Ground-state energy in 12 dimensions of jellium with the Coulomb repulsion 1/r

Identical classical particles lie in 12 dimensions at mean density 1, with the pair energy v(r) = 1/r. A uniform neutralizing background removes the k = 0 Fourier component. Bound e₀, the infimum of the energy per particle e over all periodic configurations, with any cell and any number of particles in it.

Bounds are rounded outwards (lower ones down, upper ones up). Gaps come from the printed bounds.

The potential is a mixture of Gaussians, v = ∫ exp(−τr²) dμ with dμ = τ^(−1/2) dτ/√π. Each is positive and has a positive transform, so it contributes at least the larger of 0 and [(π/τ)⁶ − 1]/2, before the background is subtracted. So split v at τ = π into the narrow part s = erfc(√π r)/r and the wide part w, with ŵ(k) = ∫₀^π (π/τ)⁶ exp(−π²k²/τ) dμ. Poisson summation gives
e = b + ½ Σ n s(r) + ½ Σ m ŵ(k),
where n is the mean number of partners at distance r, m ≥ 0 is the Bragg intensity at |k| > 0 (1 for each reciprocal vector of a lattice), and transforms use exp(−2πik·x). Both sums are nonnegative, as in Onsager's argument, so e₀ ≥ b = [−ŝ(0) − w(0)]/2 = (−2/11 − 2)/2 = −12/11.

Crystals, with both sums taken over all shells and their tails bounded:
crystal | first two r (n) | ½ Σ n s | first two k (m) | ½ Σ m ŵ | e, at most
Coxeter–Todd | 1.52 (756), 1.861 (4032) | 0.0384 | 1.52 (756), 1.861 (4032) | 0.0813 | −0.9712
D₁₂⁺ | 1.414 (264), 1.732 (2048) | 0.04621 | 1.414 (264), 1.732 (2048) | 0.10760 | −0.9370
D₁₂* | 1.059 (24), 1.498 (264) | 0.11188 | 1.335 (264), 1.888 (7944) | 0.23465 | −0.7443
D₁₂ | 1.335 (264), 1.888 (7944) | 0.0859 | 1.059 (24), 1.498 (264) | 0.5331 | −0.4719
ℤ¹² | 1 (24), 1.414 (264) | 0.19131 | 1 (24), 1.414 (264) | 1.09424 | 0.1947

The sums can't both be small. For any radial Schwartz function g, Σ n g(r) − Σ m ĝ(k) = ĝ(0) − g(0), so g ≤ s and ĝ ≥ −ŵ give Cohn and Kumar's bound e₀ ≥ b + [ĝ(0) − g(0)]/2. One shell, the same in r and k, satisfies this identity for every cubic in x = πr² times e⁻ˣ if x² − 12x + 28 = 0 and n = m = eˣ/((1/3)x − 1). The larger root is x = 8.828, so r = 1.6764 and n = 3513. A cubic can thus gain at most (3513/2)(1.578×10⁻⁵ + 2.953×10⁻⁵), which rounds up to 0.0796. With x = πr² and y = πk², the transform takes x, x², x³ times e⁻ˣ to 6 − y, 42 − 14y + y², 336 − 168y + 24y² − y³ times e⁻ʸ. So
g = (−0.1443 − 0.00854x + 0.01269x² − 0.0009634x³) e⁻ˣ has
ĝ = (0.0137376 − 0.0072688y − 0.0104316y² + 0.0009634y³) e⁻ʸ.
Interval arithmetic proves both inequalities for this pair, which gains 0.0790188: e₀ ≥ −1.012.

Optimized polynomials, verified in the same way. Gaps are relative to the correlation energy, 0.9712, by which the upper bound undercuts the 0 of uncorrelated particles. The shells (uncertified) are the first with a weight over 0.001 in the relaxed optimum, the cheapest n, m ≥ 0 that obey Poisson's formula to that degree. No configuration need have them.
degree | r (n) | k (m) | lower bound | gap | seconds
3 | 1.676 (3513) | 1.676 (3513) | −1.0114 | 4.1% | 0.1
7 | 1.611 (1930), 2.229 (6.98×10⁴) | 1.611 (1930), 2.229 (6.98×10⁴) | −0.9943 | 2.4% | 0.1
11 | 1.595 (1646), 2.153 (3.92×10⁴) | 1.595 (1646), 2.153 (3.92×10⁴) | −0.9899 | 1.9% | 0.2
19 | 1.589 (1551), 2.123 (3.07×10⁴) | 1.589 (1551), 2.123 (3.07×10⁴) | −0.9884 | 1.8% | 0.2
31 | 1.588 (1540), 2.119 (2.97×10⁴) | 1.588 (1540), 2.119 (2.97×10⁴) | −0.9883 | 1.8% | 0.4
So −0.9883 ≤ e₀ ≤ −0.9712.

On the Coxeter–Todd crystal, the slack n (s − g)/2 or m (ŵ + ĝ)/2 of the last g is shared as 16.0% at r = 1.52, 24.6% at r = 1.861, 0.3% at r = 2.149, 23.6% at k = 1.52, 29.0% at k = 1.861, 0.4% at k = 2.149 and 6.1% farther out.